Weighted clusters for the spin-1/2 Heisenberg model on a six-coordinated tetragonal net, J = (1, 0.4, −0.2)

Spins 1/2 sit on an infinite six-coordinated tetragonal net. Its 3D cell has eight sites (A1 to A8), and A2(0,1,0) is A2 shifted by (0,1,0) cells. Each cell's 24 bonds form three symmetry classes:
class 1, J₁ = 1: A1–A2, A1–A2(0,1,0), A3–A5, A3–A5(1,0,0), A4–A6, A4–A6(0,−1,0), A7–A8, A7–A8(1,0,0) (making chains)
class 2, J₂ = 0.4: A1–A5, A1–A5(1,1,0), A2–A7, A2–A7(1,−1,0), A3–A6, A3–A6(1,−1,0), A4–A8(1,0,1), A4–A8(0,−1,1) (making chains)
class 3, J₃ = −0.2: A1–A3, A1–A7, A2–A5(1,0,0), A2–A8(1,−1,0), A3–A4, A4–A7(0,0,1), A5–A6(0,−1,0), A6–A8(0,0,1) (making chains)
H = Σ J Sᵢ·Sⱼ counts each bond once, with ħ = 1. Bound the ground-state energy per site, e.

Bounds are rounded outwards (lower ones down, upper ones up). Unless stated otherwise, gaps and percentages come from the printed numbers.

Let c₁, c₂, c₃ be the means of ⟨S·S⟩ over each class. Then e = c₁ + 0.4 c₂ − 0.2 c₃. Adding angular momenta shows −c₃ ≥ −1/4 on a bond, 2c₁ ≥ −1 on a two-arm star (A1, A2, A2(0,1,0)) and 2c₁ + c₂ ≥ −5/4 on a three-arm star (A1, A2, A5, A2(0,1,0)). Multiplying by 0.2, 0.1 and 0.4 and summing gives e ≥ −0.6500.

Any state bounds e from above. These repeat a unit along the given cell vectors, perhaps with commuting or disjoint gates on top, so that interval arithmetic can evaluate them on the infinite lattice.
optimized unit | repeated by | e ≤
eight unentangled spins | (1,0,0) (0,1,0) (0,0,1) | −0.4 + 10⁻⁶
eight spins with 24 commuting gates exp(−iθSᶻSᶻ), one a bond, in local axes | (1,0,0) (0,1,0) (0,0,1) | −0.5109
two 12-site clusters | (1,1,0) (1,−2,0) (0,0,1) | −0.4919
one 16-site cluster joined by four 4-site gates | (1,1,0) (1,0,−1) (1,−1,0) | −0.5121

For Anderson's cluster bound, spread one cell's total couplings, 8 for c₁, 3.2 for c₂ and −1.6 for c₃, over the matching terms in a cluster, to make an operator W. Averaged over its symmetry copies, ⟨W⟩ = 8e in the ground state, so e ≥ λ/8 for its lowest eigenvalue λ. The weights can be tuned, and other terms added with weights that cancel over equivalent places, since neither changes that average. These are five of 46 clusters tried with tuned weights, each the best trade-off of bound and simplicity in its size range, except III, picked as a weaker contrast:
I, A1 with four of its six neighbours: A1, A7, A2, A2(0,1,0), A5(1,1,0)
II, A1 with its six neighbours and one further site: A1, A7, A2, A3, A5, A2(0,1,0), A5(1,1,0), A5(1,0,0)
III, a hexagon with two of its 18 neighbours: A1, A3, A6, A5(0,1,0), A2(−1,1,0), A7, A5, A1(−1,0,0)
IV, A1 with its six neighbours and four further sites: A1, A7, A2, A3, A5, A2(0,1,0), A5(1,1,0), A5(1,0,0), A8(1,0,0), A1(0,−1,0), A6(1,−1,0)
V, a class-3 bond with its nine neighbours and two further sites: A1, A3, A5, A5(1,0,0), A2, A7, A4, A6, A5(1,1,0), A2(0,1,0), A6(1,−1,0), A1(0,−1,0), A8(1,0,0)

The table has certified lower bounds on e, with the number of free weights in brackets. The gap is from a row's best bound to the best trial state's energy, relative to that energy's magnitude, 0.5121.
cluster | sites | bonds by class | equal weights | tuned weights | added pair terms | added four-site terms | gap | seconds
I | 5 | 2+2+2 | −0.6740 | −0.6352 (3) | none free | none free | 24% | <0.1
II | 8 | 4+3+4 | −0.6431 | −0.5885 (8) | −0.5865 (11) | −0.5860 (17) | 14% | 0.2
III | 8 | 2+4+4 | −0.8192 | −0.8166 (2) | −0.7909 (3) | none free | 54% | 0.2
IV | 11 | 6+5+6 | −0.6375 | −0.5787 (14) | −0.5695 (27) | not run | 11% | 2
V | 13 | 7+6+7 | −0.6570 | −0.5734 (17) | −0.5648 (42) | not run | 10% | 10
On V, tuned weights close 58% of the gap from −0.6570 and added pair terms 5.9%. The 5 sites of I beat the 8 of III by 0.1557.

Number the sites of IV from 1 to 11. Each row's terms share its weight evenly.
for | terms | equal weight | mean in a ground state of that W | tuned weight
c₁ | 1–3 | 4/3 | −0.296 | 2.689
c₁ | 1–6 | 4/3 | −0.525 | 2.253
c₁ | 2–9 | 4/3 | −0.714 | 0.019
c₁ | 3–10 | 4/3 | −0.579 | 0.548
c₁ | 4–5 | 4/3 | −0.484 | 1.227
c₁ | 4–8 | 4/3 | −0.436 | 1.264
c₂ | 1–5 | 0.64 | −0.237 | 0.736
c₂ | 1–7 | 0.64 | −0.288 | 1.446
c₂ | 2–3 | 0.64 | −0.141 | 0.209
c₂ | 4–11 | 0.64 | −0.276 | 0.794
c₂ | 8–10 | 0.64 | −0.298 | 0.015
c₃ | 1–2 | −4/15 | 0.099 | 0.112
c₃ | 1–4 | −4/15 | 0.145 | −2.878
c₃ | 3–8 | −4/15 | 0.185 | 0.158
c₃ | 6–7 | −4/15 | 0.225 | 0.839
c₃ | 6–9 | −4/15 | 0.104 | −0.268
c₃ | 8–11 | −4/15 | 0.221 | 0.437
Equal weights let c₁ be −0.714 on 2–9 but −0.296 on the equivalent 1–3. Tuning gives these two terms the weights 0.019 and 2.7, and both means become −0.440 in a mixture of the tuned W's lowest states. For total Sᶻ = 1/2, 3/2, 5/2, 7/2, 9/2, W's lowest levels are −4.6296, −4.6293, −4.5794, −4.2516, −1.7677, and no other sector goes below the least of them. With these rounded weights, interval Cholesky factorization proves W ≥ −4.6296, so e ≥ −0.5787.

That optimum still tells apart operators that the lattice makes equivalent. Added terms equalize the sets (a), (b) and (c) in turn, each the best of up to four tried, using four of the 13 further free weights.
set | added terms | mean just before its turn | weight
(a) | S·S on 1–9 | −0.141 | 0.204
(a) | S·S on 3–4 | −0.209 | −0.204
(b) | S·S on 1–11 | −0.143 | 0.4
(b) | S·S on 2–7 | −0.273 | −0.266
(b) | S·S on 2–8 | −0.291 | −0.134
(c) | S·S on 1–8 | −0.192 | 0.655
(c) | S·S on 2–6 | −0.272 | −0.655
The 17 earlier weights are now 3.638, 3.093, 0.049, 0.656, 0.327, 0.237, 1.27, 1.898, −0.044, 0.122, −0.046, −2.101, −0.316, −0.318, 0.994, −0.097, 0.238. With this rounding, W ≥ −4.5746, so e ≥ −0.5719, a gain of 0.0068. With unrounded weights, the three steps bring 37%, 21% and 42% of the gain. The table's −0.5695 comes from a separate certificate, with all 27 free weights tuned to seven decimals.

The best lower bound is the table's entry for V with added pair terms, whose certificate isn't printed. So −0.5648 ≤ e ≤ −0.5121, which is 0.1121 to 0.1648 below the unentangled state's −0.4. Quantum Monte Carlo on 1152 sites at temperature 1/40 gives an uncertified −0.5239 ± 0.0001, 78% of the way from the lower bound to the upper.
uncertified mean | optimum of cluster V | best trial state | difference × coefficient in e
c₁ | −0.4415 | −0.4021 | 0.0394
c₂ | −0.2222 | −0.1893 | 0.0132
c₃ | 0.1720 | 0.1716 | 0.0001
The last column adds up to 0.0527, which is cluster V's gap.

Retuning cluster V, without added terms, at other values of J₂ gives these bounds, beside its uncertified means:
J₂ | e ≥ | c₁ | c₂ | c₃
−0.2 | −0.5032 | −0.50 | 0.01 | 0.02
0 | −0.5091 | −0.49 | −0.08 | 0.09
0.2 | −0.5341 | −0.47 | −0.16 | 0.14
0.6 | −0.6250 | −0.41 | −0.28 | 0.20
0.8 | −0.6863 | −0.38 | −0.33 | 0.20
1.2 | −0.8298 | −0.33 | −0.39 | 0.20
Used as a trial state at another J₂, the original ground state has energy e + (c₂)(J₂ − 0.4), which can't be below that row's bound. Since e ≤ −0.5121, J₂ = 1.2 gives c₂ ≥ (−0.8298 + 0.5121)/0.8 ≥ −0.398 and J₂ = −0.2 gives c₂ ≤ (−0.5032 + 0.5121)/(−0.6) ≤ −0.014.